Which solvable potential comes closest to a power-law potential?

In the continuum in three dimensions, H = −∇² + V(r) (ħ = 1, mass ½), with V(r) = r^(5/4). With n radial nodes, bound the levels (n = 0, ℓ = 0), (n = 1, ℓ = 0), (n = 0, ℓ = 2) and (n = 1, ℓ = 1) by pointwise comparison with solvable potentials. Errors, in brackets, are relative to the kinetic energy.

Bounds are rounded outwards (lower ones down, upper ones up). Errors and the gap come from the printed numbers.

Let U be V plus the centrifugal term. If U − W ≥ c everywhere, min–max puts each level above c plus W's level, and U − W ≤ c puts it below. Each c is proved in interval arithmetic, for rounded parameters. Only some of the forms tried are listed. On each side the last is the best, leaving aside any that barely improves on a simpler one. Errors are measured from the middle of the node count's interval.

For n = 0, ℓ = 0, U = r^(5/4), and a validated node count gives 2.5354 < E < 2.5355, with a kinetic energy near 0.975.
- The Coulomb form, W = s(s − 1)/r² − b/r, has the level −b²/(2n + 2s)². With s = 1 and b = 1.73: W = −1.73/r and U − W ≥ 2.6952, tightest at r ≈ 1.2. Adding −(1.73/2)² ≈ −0.74823 gives E ≥ 1.946 (60%).
- The Pöschl–Teller form, W = α²s(s − 1)/sinh²(αr) − α²b(b + 1) sech²(αr), has the level −α²(b − s − 2n)² if b > s + 2n. With α = 0.35, s = 0.96 and b = 6.18: W = −0.004704/sinh²(0.35r) − 5.435619 sech²(0.35r) and U − W ≥ 5.8359, tightest at r ≈ 0.61 and 1.9. Adding −(0.35·5.22)² ≈ −3.33793 gives E ≥ 2.497 (3.9%).
- From below, the search found no gain from moving s away from 1 in the Coulomb form.
- The oscillator form, W = s(s − 1)/r² + b²r², has the level b(4n + 2s + 1). With s = 1 and b = 0.683: W = 0.466489r² and U − W ≤ 0.6107, tightest at r ≈ 1.5. Adding 0.683·3 ≈ 2.0490 gives E ≤ 2.660 (13%).
- From above, the search found no gain from moving s away from 1 in the oscillator form.
The gap is 17%. This is how far the two best curves lie from U:
r | 0.36 | 0.76 | 1.3 | 2 | 2.8
probability inside r | 2% | 15% | 48% | 84% | 98%
Pöschl–Teller, below | 0.088 | 0.007 | 0.023 | 0.001 | 0.143
oscillator, above | 0.392 | 0.171 | 0.011 | 0.098 | 0.646

For n = 1, ℓ = 0, U = r^(5/4), and a validated node count gives 4.8452 < E < 4.8453, with a kinetic energy near 1.86.
- Pöschl–Teller, with α = 0.25, s = 0.97 and b = 11.4: W = −0.00181875/sinh²(0.25r) − 8.835 sech²(0.25r) and U − W ≥ 9.22, tightest at r ≈ 3.1. Adding −(0.25·8.43)² ≈ −4.4416 gives E ≥ 4.778 (3.6%).
- Oscillator, with s = 1 and b = 0.563: W = 0.316969r² and U − W ≤ 1.163, tightest at r ≈ 2.5. Adding 0.563·7 ≈ 3.941 gives E ≤ 5.11 (14%).

For n = 0, ℓ = 2, U = r^(5/4) + 6/r², and a validated node count gives 4.9965 < E < 4.9966, with a kinetic energy near 1.92.
- Coulomb, with s = 3 and b = 7.95: W = 6/r² − 7.95/r and U − W ≥ 6.288, tightest at r ≈ 2.3. Adding −(7.95/6)² ≈ −1.756 gives E ≥ 4.53 (24%).
- Pöschl–Teller, with α = 0.19, s = 2.89 and b = 17.1: W = 0.19718181/sinh²(0.19r) − 11.173311 sech²(0.19r) and U − W ≥ 12.2752, tightest at r ≈ 1.6 and 3.1. Adding −(0.19·14.21)² ≈ −7.2895 gives E ≥ 4.985 (0.60%).
- Oscillator, with s = 3 and b = 0.561: W = 6/r² + 0.314721r² and U − W ≤ 1.177, tightest at r ≈ 2.5. Adding 0.561·7 ≈ 3.927 gives E ≤ 5.11 (5.9%).
- The trigonometric Rosen–Morse form, W = s(s − 1)α²/sin²(αr) − bα cot(αr), has the level −b²/(2n + 2s)² + α²(n + s)² inside a wall at π/α. With α = 0.45, s = 3.83 and b = 7.8: W = 2.19487725/sin²(0.45r) − 3.51 cot(0.45r) and U − W ≤ 3.0976, tightest at r ≈ 1.6 and 3.0. Adding 1.7235² − (7.8/7.66)² ≈ 1.9336 gives E ≤ 5.032 (1.8%).

For n = 1, ℓ = 1, U = r^(5/4) + 2/r², and a validated node count gives 5.9265 < E < 5.9266, with a kinetic energy near 2.28.
- Coulomb, with s = 2 and b = 7.87: W = 2/r² − 7.87/r and U − W ≥ 6.253, tightest at r ≈ 2.3. Adding −(7.87/6)² ≈ −1.720 gives E ≥ 4.53 (61%).
- Pöschl–Teller, with α = 0.2, s = 1.93 and b = 16.1: W = 0.071796/sinh²(0.2r) − 11.0124 sech²(0.2r) and U − W ≥ 11.8122, tightest at r ≈ 1.0 and 3.4. Adding −(0.2·12.17)² ≈ −5.9244 gives E ≥ 5.887 (1.7%).
- Oscillator, with s = 2 and b = 0.53: W = 2/r² + 0.2809r² and U − W ≤ 1.423, tightest at r ≈ 2.9. Adding 0.53·9 ≈ 4.770 gives E ≤ 6.20 (12%).
- Trigonometric Rosen–Morse, with α = 0.47, s = 2.82 and b = 6.59: W = 1.13374716/sin²(0.47r) − 3.0973 cot(0.47r) and U − W ≤ 3.587, tightest at r ≈ 1.1 and 3.6. Adding 1.7954² − (6.59/7.64)² ≈ 2.479 gives E ≤ 6.07 (6.3%).

By these comparisons, the step from (n = 1, ℓ = 0) up to (n = 0, ℓ = 2) is between −0.13 and 0.26, which leaves their order open.